Casimir bounds for Cu₄ as a square with coupled diagonals

All 4 sites are Cu²⁺ (s = 1/2). H = Σ J Sᵢ·Sⱼ over 6 bonds (model values, cm⁻¹):
J = 20 on 1–2, 1–4, 2–3, 3–4
J = −20 on 1–3, 2–4
Bound E₀, the lowest of its 16 energies, by splitting H into solvable pieces.

Bounds are rounded outwards (lower ones down, upper ones up). Gaps come from the printed bounds.

If H is a sum of pieces, E₀ is at least the sum of their lowest eigenvalues. S(A) sums the spins on the sites A, so S(A)² = Σ s(s+1) + 2Σ Sᵢ·Sⱼ. Two such spins of sizes a and b, coupled to c (written a ⊗ b → c), have S(A)·S(B) = [c(c+1) − a(a+1) − b(b+1)]/2. Images are under the 8 symmetries generated by (2 4) and (1 2)(3 4).

Minimizing each bond, E₀ ≥ −4×20×(1/2)×(1/2 + 1) − 2×20×(1/2)×(1/2) = −70. That would need S₁·S(2,4) = −2×0.75 = −1.5, below its minimum −1.

A star is a site with some of its neighbours. A linear program shares the couplings among stars:
  10 S₁·S(2,4) ≥ −10×(1/2)×(1 + 1) = −10; likewise S₂·S(1,3), S₃·S(2,4) and S₄·S(1,3)
  −20 S₁·S₃ ≥ −20×(1/2)×(1/2) = −5; likewise S₂·S₄
Pairs in several pieces get their full J: 2×10 = 20 on 1–2 (and pairs equivalent by symmetry). So E₀ ≥ −4×10 − 2×5 = −50.

Any state's mean energy bounds E₀ from above. A collinear state with 2, 4 down satisfies every bond and gives −6×5 = −30. In a coupled state Sᵢ acts as gᵢS(A) (projection theorem), with g = 1 at first. Joining A to B adds the energy K times the product S(A)·S(B), where K = Σ J gᵢgⱼ over the bonds between them:
  Align S(1,3) to 1: g = 1/2, inner bonds −20×0.25 = −5.
  Align S(2,4) to 1: g = 1/2, inner bonds −20×0.25 = −5.
  S(1,3) with S(2,4), 1 ⊗ 1 → 0: product (0 − 2 − 2)/2 = −2, K = 4×20×(1/2)×(1/2) = 20, energy −40.
So E₀ ≤ −2×5 − 40 = −50, with S = 0.

method | certified E₀ | relative gap to −50.000
6 bonds | ≥ −70.000 | 40%
+ 16 stars | ≥ −50.000 | 0
SDP, ⟨O†O⟩ ≥ 0 for O linear in the spins (2 moments, <0.1 s) | ≥ −90.001 | 80%
SDP, O quadratic (4 moments, <0.1 s) | ≥ −50.0001 | <0.001%
collinear | ≤ −30.000 | 40%
coupled | ≤ −50.000 | 0

The bounds meet: E₀ = −50 cm⁻¹ exactly, and the coupled state minimizes every piece of the last split at once.